Ground state of 4 logarithmic charges on the half-line x > −4 beside 2 fixed charges

4 classical unit charges move on the half-line x > −4, with the pair energy −ln|x − x′|. Each also has the energy U(x) = (1/2)x − (3/2) ln|x + 4| − (1/2) ln|x|, from a uniform field, a charge 3/2 fixed at −4 and a charge 1/2 fixed at 0. Find the lowest energy E₀, and how many charges lie on each side of 0.

Bounds, including the cost of any other n, are rounded outwards (lower ones down, upper ones up). Gaps come from the printed bounds.

With the order fixed, and the number n of charges left of 0, every term is convex, so the energy lies above its tangent plane and a stationary point is that sector's minimum. Following Stieltjes, let y = Π(x − x_i). The force on x_i from the other mobile charges is y″/(2y′), and must equal U′ = 1/2 − (3/2)/(x + 4) − (1/2)/x. So (x² + 4x)y″ + (−x² + 4)y′ vanishes at all 4 zeros of y, and is a multiple of y. The leading power fixes the factor as −4x + λ, with λ still free.

Moving −4xy to the left leaves a tridiagonal eigenvalue problem for λ:
1 ↦ 4x
x ↦ 3x² + 4
x² ↦ 2x³ + 2x² + 16x
x³ ↦ x⁴ + 6x³ + 36x²
x⁴ ↦ 12x⁴ + 64x³
The leading minors of λ minus this matrix, by the three-term recursion, are
λ
λ² − 16
λ³ − 2λ² − 64λ + 32
λ⁴ − 8λ³ − 124λ² + 416λ + 960
λ⁵ − 20λ⁴ − 92λ³ + 2032λ² + 64λ − 13568

The last has 5 real roots. Each gives a y with a different n, as isolating its zeros in interval arithmetic shows, so every sector is covered. Σx and E use the unrounded zeros.
λ | Σx | zeros | n | E, at least
−9.662 | 21.662 | 0.555, 2.682, 6.32, 12.105 | 0 | −14.5730
−2.545 | 14.545 | −2.68, 1.394, 5.014, 10.817 | 1 | −17.0050
2.868 | 9.132 | −2.996, −1.331, 3.773, 9.685 | 2 | −17.172949
9.896 | 2.104 | −3.223, −1.986, −0.559, 7.873 | 3 | −15.2285
19.443 | −7.443 | −3.4, −2.454, −1.293, −0.295 | 4 | −10.3851
Each sector attains its E, so −17.172949 ≤ E₀ ≤ −17.172948, with n = 2. Any other n costs at least 0.16 more. For n = 2, y ≈ x⁴ − 9.132x³ − 17.70x² + 104.5x + 145.7.

Cluster bounds, for comparison. Averaging over all subsets of m charges, E is 12/(m(m − 1)) times the mean energy of a subset in the weaker field tU, with t = (m − 1)/3. The same equation gives a subset's minimum. The last column is the gap per pair, relative to the unit coupling.
m | t | best positions | minimum | factor | lower bound | gap
2 | 1/3 | −2.502, 7.441 | −3.38172 | 6 | −20.291 | 52%
3 | 2/3 | −2.638, 2.551, 9.558 | −9.12107 | 2 | −18.243 | 18%